Free energy of the repulsive lattice gas on the square lattice

The infinite square lattice has a site at each integer (x,y). Bonds join sites that differ by (1,0) or (0,1). Each site holds n = 0 or 1 particles. The Boltzmann weight has a factor (2/5)^(nᵢnⱼ) for each bond and 5^nᵢ for each site. Z sums these weights on a box of N sites with free boundaries. Bound p = lim (ln Z)/N, which is −βf per site.

Bounds are rounded outwards (lower ones down, upper ones up). Gaps and percentages come from the printed numbers.

Give the states 0, 1 independent probabilities (8/15, 7/15) on every site. By Gibbs–Bogoliubov, p is at least any state's entropy plus its mean log weight, here 0.6909 + 0.4356 ln(2/5) + (7/15) ln 5, so p ≥ 1.0428.

Order the sites by y, then x, and write the weight as a product of one factor W per site, which depends on that site and on a few earlier ones, its shield. Summing over the last site turns its W into a number R(shield), and so on backwards, so each site multiplies Z by between min R and max R. Moving a positive factor from some sites in one W to their translates in another leaves p unchanged, and can make R more even. Site 0 is the origin, and its shield is the first k of 1, 2, … = (−1,0), (0,−1), (1,−1), (2,−1), (3,−1), (−2,0), (4,−1), (−3,0), (5,−1), (−4,0), (6,−1), (−5,0).

With nothing moved, only the sites that interact with site 0 matter.
W = (2/5)^(n₀n₁ + n₀n₂) · 5^n₀, so R(00) = 1 + 5 = 6, R(01) = R(10) = 1 + 2 = 3, R(11) = 1 + 4/5 = 9/5.
Hence 9/5 ≤ e^p ≤ 6, and 0.587 ≤ p ≤ 1.792.

At k = 2, move factors from 1 to 0 and 2 to 0.
W = (2/5)^(n₀n₁ + n₀n₂) · 5^n₀ · (15/23)^(2n₀ − n₁ − n₂), so R(00) = 1 + 1125/529 = 1654/529, R(01) = R(10) = 23/15 + 30/23 = 979/345, R(11) = 529/225 + 4/5 = 709/225.
Hence 979/345 ≤ e^p ≤ 709/225, and 1.042 ≤ p ≤ 1.148.

At k = 3, move factors from 1 to 0; 2 to 0; 3 to 0; 1,2 to 0,3 and 2,3 to 1,0.
W = (2/5)^(n₀n₁ + n₀n₂) · 5^n₀ · (15/26)^(n₀ − n₁) · (35/58)^(n₀ − n₂) · (71/63)^(n₀ − n₃) · (37/30)^(n₀n₃ − n₁n₂) · (23/24)^(n₀n₁ − n₂n₃), so R(000) = 2.962, R(001) = 3.034, R(010) = 2.958, R(011) = 3.019, R(100) = 1.7333 + 1.3035 ≈ 3.037, R(101) = 2.965, R(110) = 3.030, R(111) = 2.156 + 0.800 = 2.956.
Hence, rounding outwards, 2.956 ≤ e^p ≤ 3.037, and 1.083 ≤ p ≤ 1.111.

Next, arbitrary moved factors are optimized for each side separately, the lower one by a local search. The upper bound is then the Markov entropy decomposition, which replaces the entropy per site by that of a site given its shield. Gaps are relative to Δ = p − 1.0397, the gain over uniformly random states, which is 0.0577 at the midpoint of the best bounds.
k | shield states | p ≥ | p ≤ | gap/Δ | time
2 | 4 | 1.050 | 1.144 | 163% | 0.1 s
3 | 8 | 1.085 | 1.108 | 40% | 0.1 s
4 | 16 | 1.0944 | 1.1003 | 10% | 0.1 s
5 | 32 | 1.0952 | 1.1002 | 8.7% | 0.1 s
6 | 64 | 1.0966 | 1.0982 | 2.8% | 0.2 s
8 | 256 | 1.09723 | 1.09764 | 0.71% | 0.3 s
10 | 1,024 | 1.09737 | 1.09750 | 0.23% | 1 s
12 | 4,096 | 1.097418 | 1.097451 | 0.057% | 28 s

Adding (1,−1) at k = 3 divides the gap by 4.1, while adding (3,−1) at k = 5 removes 15% of it. The Bethe approximation, 1.0946, lies 4.9% of Δ below the best lower bound. At k = 8, the upper bound is 1.792 with nothing moved, 1.1437 with one-site factors, 1.09801 with pairs, 1.09769 with triples and 1.09764 with four-site factors, as with all factors.

The local distribution that attains the k = 12 upper bound has, uncertified, ⟨nᵢnⱼ⟩ = 0.163 and ⟨nᵢ⟩ = 0.475, against 0.218 and 0.467 in the product state. With the weight 5^(nᵢ) changed to w^(nᵢ), the bounds on p are these.
w | product state ≥ | k = 8 ≥ | k = 8 ≤
2 | 0.665 | 0.71039 | 0.71060
3 | 0.819 | 0.86967 | 0.87000
4 | 0.941 | 0.99416 | 0.99454
5 | 1.042 | 1.09723 | 1.09764
6 | 1.130 | 1.18565 | 1.18607
8 | 1.278 | 1.33286 | 1.33327
15 | 1.638 | 1.68740 | 1.68769